Levels of a spiked oscillator in two dimensions, bounded by its classical partition function

In the continuum in two dimensions, H = −∇² + V(r) (ħ = 1, mass ½), with V(r) = r² + 100/r^(3/2). Bound the lowest level E for |m| = 0, 1, 2, 4, 8, 9 and 10, from integrals of the Boltzmann factor e^(−tV). Errors, in brackets, are relative to the kinetic energy.

Bounds are rounded outwards (lower ones down, upper ones up). Errors come from the printed numbers, unless stated otherwise.

Dividing out r^|m| makes each of these levels a ground state in D = 2 + 2|m| dimensions. There the classical partition function is Z = cJ/t^(D/2), with J = ∫r^(D−1) e^(−tV) dr and c = 2^(1−D)/Γ(D/2). Golden–Thompson gives e^(−tE) ≤ Z for every t (Symanzik's bound). One can instead bound the kinetic energy by the density's entropy (log-Sobolev), and then use Gibbs' variational principle. That raises the bound to E ≥ (D ln(e/2) − ln Z)/t, which is exact for an oscillator. For comparison, Hardy's inequality gives E ≥ min[V + 0.25(D − 2)²/r²]. From above, ψ = e^(−tV/2) has the energy ⟨V⟩ + 0.25t²⟨V′²⟩, where V′ = 2r − 150/r^(5/2). Integrals are enclosed in interval arithmetic, and errors are measured from the middle of a validated node count's interval.

For m = 0, D = 2, c = 1/2 and 29.3755 < E < 29.3756, with a kinetic energy near 0.933.
- Symanzik, at t = 3.8: J ≈ 6.744×10⁻⁴⁶ and ln Z ≈ −106.038, so E ≥ 27.90 (158%).
- Log-Sobolev, at t = 2.5: J ≈ 2.822×10⁻³⁰, so tE is at least about 0.614 + 69.650, and E ≥ 28.10 (137%). Numerically, Gibbs' step causes 33% of the unrounded error.
- The trial state, at t = 0.56: ⟨V⟩ ≈ 28.4413 and ⟨V′²⟩ ≈ 12.5000, so E ≤ 29.422 (5.0%).

The log-Sobolev bound in the other sectors:
|m| | c | t | J | ln Z | lower
1 | 1/8 | 3.2 | 1.302×10⁻³⁷ | −89.337 | 28.30 (114%)
2 | 1/64 | 2.9 | 6.448×10⁻³³ | −81.475 | 28.72 (78%)
4 | 1/12288 | 2.3 | 1.768×10⁻²³ | −65.971 | 30.01 (31%)
8 | 1/5284823040 | 1.6 | 2.327×10⁻¹⁰ | −48.799 | 33.95 (6.2%)
9 | 1/190253629440 | 1.6 | 3.591×10⁻⁹ | −50.116 | 35.15 (4.5%)
10 | 1/7610145177600 | 1.5 | 1.026×10⁻⁶ | −47.910 | 36.44 (3.1%)

The other two lower bounds, the trial state's upper bound, and the true level with its uncertified kinetic energy:
|m| | Hardy | Symanzik | trial state | E between | ⟨T⟩
1 | 27.59 (183%) | 27.99 (144%) | 29.61 (15%) | 29.461 and 29.462 | 1.02
2 | 27.84 (148%) | 28.23 (117%) | 30.00 (22%) | 29.715 and 29.716 | 1.27
4 | 28.82 (85%) | 28.97 (78%) | 31.17 (21%) | 30.705 and 30.706 | 2.23
8 | 32.37 (35%) | 31.29 (56%) | 34.79 (9.4%) | 34.281 and 34.282 | 5.39
9 | 33.51 (30%) | 32.02 (54%) | 35.91 (7.5%) | 35.435 and 35.436 | 6.34
10 | 34.74 (26%) | 32.80 (53%) | 37.11 (6.0%) | 36.670 and 36.671 | 7.32

Hardy beats Symanzik for |m| = 8, 9 and 10, but never beats log-Sobolev here.